8 repelling beads joined by 13 springs

Classical beads a to h move in a plane. Each of the springs ab, ae, bc, bf, bh, cd, ch, de, dg, dh, ef, eg, gh has the energy r²/2, and each of the 28 pairs of beads adds 1/r², r being their distance. Springs can cross. Enclose the lowest energy E₀.

Bounds are rounded outwards (lower ones down, upper ones up), the best c down, and energies in other dimensions up. Unless stated otherwise, gaps come from the printed bounds.

For any w > 0, 1/r² ≥ m(w) − wr²/2 with m = √(2w), and equality at w = 2/r⁴. Giving each pair a weight w leaves Σ m(w) plus a quadratic form in the positions, with the matrix Ω = L − L(w), where L is the springs' graph Laplacian and L(w) that of the weights. So Ω ⪰ 0 proves E₀ ≥ Σ m(w).

Equal weights. The degrees are 2, 4, 3, 4, 4, 2, 3, 4, and det(λ − L) = λ(λ − 2)(λ − 4)(λ − 5)(λ² − 7λ + 8)(λ² − 8λ + 13). Its lowest nonzero root, 1.4384, must cover the eigenvalue 8w of L(w), so w = 0.1798 and E₀ ≥ 16.79.

Paths. There are 13, 15 pairs at graph distances D = 1, 2. Try w = c/D⁴. By Cauchy–Schwarz a pair's r² is at most D times the sum of r² along a shortest path, so it loads each spring there by c/D³, shared equally among such paths. The loads, divided by c, are
bh de: 1 + (7/2)/8 = 1.4375
ab ae bf ef: 1 + 3/8 = 1.375
bc eg: 1 + (5/2)/8 = 1.3125
cd gh: 1 + 2/8 = 1.25
dh: 1 + 1/8 = 1.125
ch dg: 1 + (1/2)/8 = 1.0625
Loads up to 1 keep Ω ⪰ 0, so c ≈ 0.6957. The unrounded c gives m ≈ 1.1795, 0.2949 and E₀ ≥ 19.75. Testing Ω directly allows c = 0.7781, for 20.89.

Free weights. E is convex in the Gram matrix of the beads, so its minimum in 7 dimensions is easy to find, and its unrounded distances give the best w, here rounded down.
pairs | D | r | w | m | r in 2D
ab ae bf ef | 1 | 1.363 | 0.579 | 1.0761 | 1.10–1.79
bc eg | 1 | 1.320 | 0.658 | 1.1472 | 1.19–1.46
bh de | 1 | 1.374 | 0.56 | 1.0583 | 1.15–1.78
cd gh | 1 | 1.314 | 0.671 | 1.1584 | 1.40–1.46
ch dg | 1 | 1.183 | 1.02 | 1.4283 | 1.05–1.11
dh | 1 | 1.208 | 0.939 | 1.3704 | 0.97
ac ag cf fg | 2 | 2.310 | 0.0702 | 0.3747 | 2.27–2.99
ad ah df fh | 2 | 2.197 | 0.0858 | 0.4142 | 2.08–3.03
af | 2 | 1.658 | 0.264 | 0.7266 | 1.23
bd eh | 2 | 1.800 | 0.19 | 0.6164 | 1.25–2.12
be | 2 | 1.639 | 0.277 | 0.7443 | 1.55
bg ce | 2 | 2.154 | 0.0928 | 0.4308 | 2.28–2.34
cg | 2 | 2.183 | 0.088 | 0.4195 | 2.34
Ω has the diagonal 0.266, 1.064, 0.33, 0.448, 1.064, 0.266, 0.33, 0.448, and exact elimination finds only the positive pivots 0.266, 0.398, 0.177, 0.005, 0.008, 0.0009, 0.003. So E₀ ≥ 22.39. Weights of 14 digits (<0.01 s) give 22.40, and with the best of 150 descents in 2D,
22.40 ≤ E₀ ≤ 24.08.

Relative to the upper bound, the gap is 30% with equal weights, 18% with paths, 13% with the best c and 7.0% with free weights. The relaxed optimum spans 4 dimensions (numerically), with Σx² = 5.30, 3.50, 1.37, 0.953 along its principal axes. The trial has Σx² = 8.42, 4.75. Of the gap, from unrounded values, 6.2% is the quadratic form Ω, and the tangents lose 93.8%, led by the rows of ab (29.6%), bh (12.6%) and bd (12.1%). The best energies found in 1D (35.38) and in 3D (22.46) obey the same bound.